The spin of five strongly repelling electrons on a seven-site cluster with 10 bonds

The seven sites have one orbital each, and the 10 bonds are 1–2–3–4–5–6, 1–4, 1–6, 1–7, 2–5 and 3–6. The Hamiltonian is H = −t Σ hᵢⱼ + U Σ nᵢ↑nᵢ↓, where hᵢⱼ = Σσ (c†ᵢσ cⱼσ + h.c.) hops along a bond. Here t = 1, so energies are in units of t.

This finite Hubbard model holds five electrons, and E(S) is its lowest energy with total spin S. Which spin does the ground state have at large U, and from which U on can that be proved?

Each U that suffices for the proof is rounded up, as are bounds marked ≤. Ratios come from the printed numbers.

The one-electron levels are ±3.05923, ±0.80069 and 0 (three times). The fully polarized state fills the lowest five, for an energy of −3.8599 at any U. Let T be the hopping, P project on states with no doubly occupied site, and Q = 1 − P. At U = ∞ only PTP is left.

S | multiplets in P | in Q | lowest of T | lowest of PTP
1/2 | 105 | 385 | −7.7198 | −4.03817
3/2 | 84 | 140 | −6.9192 | −4.07264
5/2 | 21 | 0 | −3.8599 | −3.85992

The quartet wins at U = ∞, and since that state feels no repulsion, its energy E* ≈ −4.07264 is an upper bound at every U. For another spin, let γ be the height of PTP above E*, and κ the depth of T below E*, so that Q(H − E*)Q ≥ U − κ. With B = QTP, the Schur complement shows that this spin lies above E* once U > κ + ‖B(PTP − E*)⁻¹B†‖, and more crudely once U > κ + ‖B‖²/γ. For S = 1/2 the crude value is about 3.6472 + 20.83/0.03447. Keeping all of QHQ gives the exact U at which the spin passes E*. Each value is rounded up and verified (0.1 s in all), and covers every larger U. S = 5/2 has no states in Q, and stays above E*.

S | κ | γ | ‖B‖² | U that suffices: crude | with the resolvent | with all of QHQ
1/2 | 3.6472 | 0.03447 | 20.83 | 608 | 201 | 195

So the ground state is a quartet for every U ≥ 195. The crude test asks for 3.1 times that, and the resolvent for 1.03 times. The quartet's own energy is lower at finite U, and an upper bound found at one U holds for all smaller U. Using it in place of E* extends the proof a step at a time.

from U | E(3/2) ≤ | first other spin to reach it | proved down to U
195 | −4.1082 | 1/2 | 95.5
95.5 | −4.1451 | 1/2 | 62.3
62.3 | −4.1834 | 1/2 | 45.7
45.7 | −4.2231 | 1/2 | 35.8
35.8 | −4.2640 | 1/2 | 29.2
29.2 | −4.3063 | 1/2 | 24.5
24.5 | −4.3499 | 1/2 | 21
21 | −4.3945 | 1/2 | 18.3

Together these prove S = 3/2 for all U ≥ 18.3, where we stop. Uncertified values of E(S) − E*, for the spins that depend on U, are:

U | S = 1/2 | S = 3/2
5 | −1.265 | −1.141
10 | −0.612 | −0.645
20 | −0.292 | −0.337
50 | −0.098 | −0.138
100 | −0.032 | −0.069
200 | 0.001 | −0.035
500 | 0.021 | −0.014

Other electron numbers N < 7 go the same way. Near ties at U = ∞ are left undecided.

N | E* | other S | κ | γ | ‖B‖² | U with the resolvent | with all of QHQ
2 | −5.0565 (S = 0) | 1 | −1.1966 | 1.1966 | 0.00 | 0 | 0
3 | −5.4139 (S = 1/2) | 3/2 | −1.5540 | 1.5540 | 0.00 | 0 | 0
4 | −4.8081 (S = 1) | 0 | 2.9117 | 0.0683 | 18.88 | 120 | 114
4 | the same | 2 | −0.9482 | 0.9482 | 0.00 | 0 | 0
6 | −3.059 (S = 2 or 3, within 0.01) | – | – | – | – | – | –